Finite-size gap criteria for a spin-2 chain with a deformed double valence bond

On an infinite chain with the spin-2 states |2⟩, |1⟩, |0⟩, |−1⟩, |−2⟩, Ω has amplitudes ⋯A(s₁)A(s₂)⋯, where
A(2) = [[0,0,2], [0,0,0], [0,0,0]]
A(1) = [[0,3,0], [0,0,−3], [0,0,0]]
A(0) = [[1,0,0], [0,−1,0], [0,0,1]]
A(−1) = [[0,0,0], [−1,0,0], [0,1,0]]
A(−2) = [[0,0,0], [0,0,0], [1,0,0]]
In H = Σhᵢ, each h projects 2 adjacent sites on the kernel of their density matrix in Ω. Bound the bulk gap Δ.

All bounds are rounded outwards (lower ones down, upper ones up). The percentage after “at least” comes from the printed bounds, and is rounded down.

The entries of A(s₁)A(s₂) give the 2-site states that occur in Ω:
(1,1): 2|2,−2⟩ − 3|1,−1⟩ + |0,0⟩
(1,2): 2|2,−1⟩ − 3|1,0⟩ + 3|0,1⟩
(1,3): 2|2,0⟩ − 9|1,1⟩ + 2|0,2⟩
(2,1): −3|1,−2⟩ + |0,−1⟩ − |−1,0⟩
(2,2): −3|1,−1⟩ + |0,0⟩ − 3|−1,1⟩
(2,3): −3|1,0⟩ + 3|0,1⟩ − 2|−1,2⟩
(3,1): |0,−2⟩ − |−1,−1⟩ + |−2,0⟩
(3,2): |0,−1⟩ − |−1,0⟩ + 3|−2,1⟩
(3,3): |0,0⟩ − 3|−1,1⟩ + 2|−2,2⟩
They span 9 of 25 dimensions. Products of length 2 span all 3×3 matrices and 3 sites have exactly 9 zero-energy states. So on any longer stretch those differ only by their end indices, and Ω is the infinite chain's only one. The range of h is the orthogonal complement, spanned by these orthogonal vectors (squared norms in brackets):
φ₁ = |2,2⟩ (1); φ₂ = |2,1⟩ (1); φ₃ = |1,2⟩ (1); φ₄ = |−1,−2⟩ (1); φ₅ = |−2,−1⟩ (1); φ₆ = |−2,−2⟩ (1)
φ₇ = |2,0⟩ − |0,2⟩ (2); φ₈ = 9|2,0⟩ + 4|1,1⟩ + 9|0,2⟩ (178)
φ₉ = |1,0⟩ + |0,1⟩ (2); φ₁₀ = 3|2,−1⟩ + |1,0⟩ − |0,1⟩ − 3|−1,2⟩ (20)
φ₁₁ = 3|2,−2⟩ + 2|1,−1⟩ − 2|−1,1⟩ − 3|−2,2⟩ (26); φ₁₂ = 3|2,−2⟩ − 2|1,−1⟩ − 12|0,0⟩ − 2|−1,1⟩ + 3|−2,2⟩ (170)
φ₁₃ = |0,−1⟩ + |−1,0⟩ (2); φ₁₄ = 2|1,−2⟩ + 3|0,−1⟩ − 3|−1,0⟩ − 2|−2,1⟩ (26)
φ₁₅ = |0,−2⟩ + |−1,−1⟩ (2); φ₁₆ = |0,−2⟩ − |−1,−1⟩ − 2|−2,0⟩ (6)

H² is H plus anticommutators, and only those of overlapping terms can be negative. Projectors obey {h₁,h₂} ≥ −c(h₁ + h₂), where c² is the largest eigenvalue x < 1 of h₁h₂. Its distinct blocks with such an x above 0, with the inner products of the unnormalized vectors:
φ₁|0⟩, φ₂|1⟩, φ₇|2⟩, φ₈|2⟩ against |0⟩φ₁, |1⟩φ₃, |2⟩φ₇, |2⟩φ₈: [[0,0,1,9], [0,0,0,4], [−1,0,−1,9], [9,4,−9,81]]; (7921x − 16)(x − 1)³ = 0; x = 16/7921
φ₁|−1⟩, φ₂|0⟩, φ₃|0⟩, φ₇|1⟩, φ₈|1⟩, φ₉|2⟩, φ₁₀|2⟩ against |−1⟩φ₁, |0⟩φ₂, |0⟩φ₃, |1⟩φ₇, |1⟩φ₈, |2⟩φ₉, |2⟩φ₁₀: [[0,0,0,0,0,0,3], [0,0,0,0,0,1,1], [0,0,0,1,9,0,0], [0,−1,0,0,0,1,−1], [0,9,0,0,16,9,−9], [0,0,1,−1,9,0,0], [−3,0,−1,−1,9,0,−9]]; (x − 1)⁴(3168400x³ − 3711001x² + 824589x − 324) = 0; x = 0.873
On the 15 states connected to |2,2,−2⟩ h₁ and h₂ have ranks 9 and 9; x = 0.456
On the 18 states connected to |2,1,−2⟩ h₁ and h₂ have ranks 10 and 10; x = 0.889
On the 19 states connected to |2,0,−2⟩ h₁ and h₂ have ranks 10 and 10; x = 0.692
On the 18 states connected to |2,−1,−2⟩ h₁ and h₂ have ranks 10 and 10; x = 0.640
On the 15 states connected to |2,−2,−2⟩ h₁ and h₂ have ranks 9 and 9; x = 0.630
φ₄|0⟩, φ₅|0⟩, φ₆|1⟩, φ₁₃|−2⟩, φ₁₄|−2⟩, φ₁₅|−1⟩, φ₁₆|−1⟩ against |0⟩φ₄, |0⟩φ₅, |1⟩φ₆, |−2⟩φ₁₃, |−2⟩φ₁₄, |−1⟩φ₁₅, |−1⟩φ₁₆: [[0,0,0,0,0,0,−2], [0,0,0,1,−3,0,0], [0,0,0,0,−2,0,0], [1,0,0,0,0,1,1], [3,0,2,0,−4,−3,−3], [0,1,0,0,0,1,−1], [0,1,0,−2,−6,−1,1]]; (x − 1)⁴(1521x³ − 1414x² + 173x − 1) = 0; x = 0.786
φ₅|−1⟩, φ₆|0⟩, φ₁₅|−2⟩, φ₁₆|−2⟩ against |−1⟩φ₄, |0⟩φ₆, |−2⟩φ₁₅, |−2⟩φ₁₆: [[0,0,1,−1], [0,0,0,−2], [1,1,0,0], [−1,1,−2,−2]]; (9x − 1)(x − 1)³ = 0; x = 1/9
So c ≤ 0.943: H² ≥ (1 − 2c)H has coefficient −0.886 and fails.

Finite-size criteria. Let εₘ be the least nonzero level of m consecutive terms. Here ε₄ ≥ 0.0447, so for weights wⱼ the translates of (Σwⱼhⱼ)² sum to at least ε₄(Σwⱼ)²H/4, by Cauchy–Schwarz. That sum counts the products of terms n apart with weight qₙ = Σwⱼwⱼ₊ₙ. Compared with q₁H², it lacks only products of commuting terms, which are ≥ 0, and h² = h bounds its excess.
Knabe's flat weights: w = (1, 1, 1, 1), q = (4, 3, 2, 1), so 3H² + H ≥ (4²/4)·0.0447H, which is empty unless ε₄ > 1/4.
Gosset and Mozgunov's j(m + 1 − j): w = (2, 3, 3, 2), q = (26, 21, 12, 4), so 21H² + 5H ≥ (10²/4)·0.0447H, which is empty unless ε₄ > 1/5.

The transfer map E(X) = ΣA(s)XA(s)ᵀ is [[1,9,4], [1,1,9], [1,1,1]] on X₁₁,X₂₂,X₃₃, [[−1,−9], [−1,−1]] on X₁₂,X₂₃ (likewise transposed) and 1 on X₁₃ (likewise transposed). From (x + 4)²(x − 1)²(x − 2)²(x³ − 3x² − 19x − 64) = 0 its top eigenvalue is λ = 7.012, with left eigenvector L = diag(1, 2.141, 3.871) and right R = diag(1, 0.5531, 0.2584). The next in modulus is −4, so the correlation length is 1.78.

Upper bound. Superpose, with phases zˣ = e^(ikx), the states in which site x has B in place of A, where B(2) = 0, B(1) = 4e₁₁ − e₂₂ + 4e₃₃, B(0) = −e₂₁ + e₃₂, B(−1) = 2e₃₁, B(−2) = 0 in matrix units eᵢⱼ. A term of H feels only the copies with B under it, and each φ with N ≠ 0 contributes (from unrounded λ, L and R, here and below):
φ | N = ⟨φ|BA + zAB⟩ | tr(N†LNR)/‖φ‖²
φ₂ | 8ze₁₃ | 16.535
φ₃ | 8e₁₃ | 16.535
φ₇ | 2ze₁₂ + 2e₂₃ | 2.2125
φ₈ | (48+6z)e₁₂ + (−6−48z)e₂₃ | 14.543 + 3.5798 cos k
φ₉ | (4+z)e₁₁ + (−2−2z)e₂₂ + (1+4z)e₃₃ | 21.737 + 12.737 cos k
φ₁₀ | (4+5z)e₁₁ + (4−4z)e₂₂ + (−5−4z)e₃₃ | 5.9948 + 2.1052 cos k
φ₁₁ | (2−4z)e₂₁ + (−4+2z)e₃₂ | 3.2938 − 2.6350 cos k
φ₁₂ | (10+8z)e₂₁ + (−8−10z)e₃₂ | 4.1308 + 4.0301 cos k
φ₁₃ | (1+z)e₃₁ | 3.8706 + 3.8706 cos k
φ₁₄ | (−1+z)e₃₁ | 0.29774 − 0.29774 cos k
The sum 89.150 + 23.390 cos k, over λ²tr(LR) = 156.55, is the energy per site: 0.4201 at k = π. Copies 0,1,2,3 sites apart overlap by 2.37, −0.743, 1.15, −0.448, and the Fourier sum of all overlaps is the squared norm per site, 8.446. So Δ ≤ 0.0498. The single mode Σₓe^(ikx)(Oₓ − ⟨O⟩)Ω with O = |1⟩⟨0| and k = π gives 0.131. Optimizing B on 1, 2, 3 sites (36, 180, 900 parameters, 6 s) gives Δ ≤ 0.0495, 0.0374, 0.0357 at k = π.

The lower bounds from each length follow, but no length makes a finite-size criterion positive. A semidefinite program also looks for a γ for which H² − γH splits into positive m-term pieces and positive distant products, so Δ ≥ γ.
m | largest matrix | εₘ ≥ | unknowns in the program | γ | seconds
2 | 19 | 0.0572 | 21 | fails (≈ −0.77) | 0.04
3 | 85 | 0.0629 | 768 | fails (≈ −0.061) | 0.8
4 | 381 | 0.0447 | – | not run | 0.6

So Δ ≤ 0.0357, and none of these lower bounds is positive. The level ε₄ exceeds Δ by at least 25%.